He⁺ in a hard sphere with an electric field

In atomic units and without spin, H = ½p² − 2/r + 0.4z in the continuum ball r < 3, with ψ = 0 at its wall. Enclose E, the lowest level with L_z = 0. Levels are counted within that sector.

Bounds are rounded outwards (lower ones and floors down, upper ones up). Gaps come from the printed numbers.

Split off U = 0.4z, which is at least −1.2 in the ball. The rest separates, and local energies bound its first levels:
level | orbital | at least | with U = −1.2
1 | 1s | −1.998 | −3.198
2 | 2p | −0.223 | −1.423
3 | 2s | 0.050 | −1.150
4 | 3d | 0.721 | −0.479

Try f = (3 − r)Y(0, 0), where Y(ℓ, m) are normalized spherical harmonics with Condon–Shortley signs.
  zY(0, 0) = r[(√3/3)Y(1, 0)], and ⟨r⟩ = 3/2.
With ⟨½p²⟩ = 5/9 and ⟨1/r⟩ = 5/6, E ≤ 5/9 − 5/3 ≤ −1.111, and the variance is 1.495. Temple's bound E ≥ ⟨H⟩ − variance/(ρ − ⟨H⟩) needs a floor ρ under level 2 but above ⟨H⟩, and −1.423 is too low.

To raise it, replace U by sU − 1.2(1 − s), so that every level rises with s. A floor ρ for one level then stays valid at larger s. There, each negative root of (H − ρ)v = μ(H − ρ)²v in a basis gives a floor ρ + 1/μ for one of the levels below (Lehmann). With 105 polynomials, and each s chosen beforehand from their Ritz values:
s | floor used | new floors, from level 1 | seconds, given the matrices
0.45 | −0.479 for level 4 | −2.662, −0.963, −0.558 | 0.05
0.9 | −0.558 for level 3 | −2.134, −0.587 | 0.007
With ρ = −0.587 as the floor for level 2, the single function f gives about −1.1111 − 1.495/0.5241, so E ≥ −4.0. Four orthogonal functions, each normalized, do better:
function | row of H | row of H² | coefficient
(3 − r)Y(0, 0) | −1.111, 0.882, 0.370, 0 | 2.730, −1.869, −0.216, 0.454 | 10
(3 − r)(r − 3/2)Y(0, 0) | 0.882, 0, 0.245, 0.316 | −1.869, 4.827, 0.626, 1.286 | −1
r(3 − r)Y(1, 0) | 0.370, 0.245, 0, 0.689 | −0.216, 0.626, 1.051, 2.845 | −6
r(3 − r)(r − 15/8)Y(1, 0) | 0, 0.316, 0.689, 2.133 | 0.454, 1.286, 2.845, 12.845 | 1
That mixture has ⟨H⟩ ≈ −176.967/138 ≈ −1.282, ⟨H²⟩ ≈ 371.688/138 ≈ 2.693 and variance 1.05, so −2.8 ≤ E ≤ −1.2.

Lehmann's lower bound is Temple's for the best mixture. Here it and Ritz's upper bound use polynomials in r, x, y and z that vanish at the wall, and Δ ≈ 1.51 is the distance to level 2.
degree | functions | Lehmann from −1.423 | Lehmann from −0.587 | Ritz | gap/Δ | seconds, given the matrices
1 | 1 | no bound | −4.0 | −1.1 | 1.9 | 0.003
2 | 3 | −11.4 | −3.0 | −1.6 | 0.93 | 0.003
3 | 6 | −4.9 | −2.68 | −1.90 | 0.52 | 0.003
4 | 10 | −2.88 | −2.31 | −2.00 | 0.21 | 0.004
5 | 15 | −2.13 | −2.060 | −2.016 | 0.029 | 0.003
7 | 28 | −2.01850 | −2.01820 | −2.01798 | 1.5e-4 | 0.004
9 | 45 | −2.01799392 | −2.01799341 | −2.01799304 | 2.5e-7 | 0.005

The best function has ⟨z⟩ ≈ −0.108 (f has 0), and its largest weights are 0.9881 on Y(0, 0), 0.0117 on Y(1, 0), 1.5e-4 on Y(2, 0) and 1.6e-6 on Y(3, 0) (uncertified).

Scaling the applied field:
factor | steps in s | level 2's floor before | after | lower | upper
0.1 | 0 | −0.343 | −0.343 | −1.99732 | −1.99731
0.3 | 1 | −0.583 | −0.351 | −1.99895 | −1.99893
0.7 | 2 | −1.063 | −0.389 | −2.00720 | −2.00719
1 | 2 | −1.423 | −0.587 | −2.01800 | −2.01799
1.3 | 3 | −1.783 | −0.639 | −2.03316 | −2.03314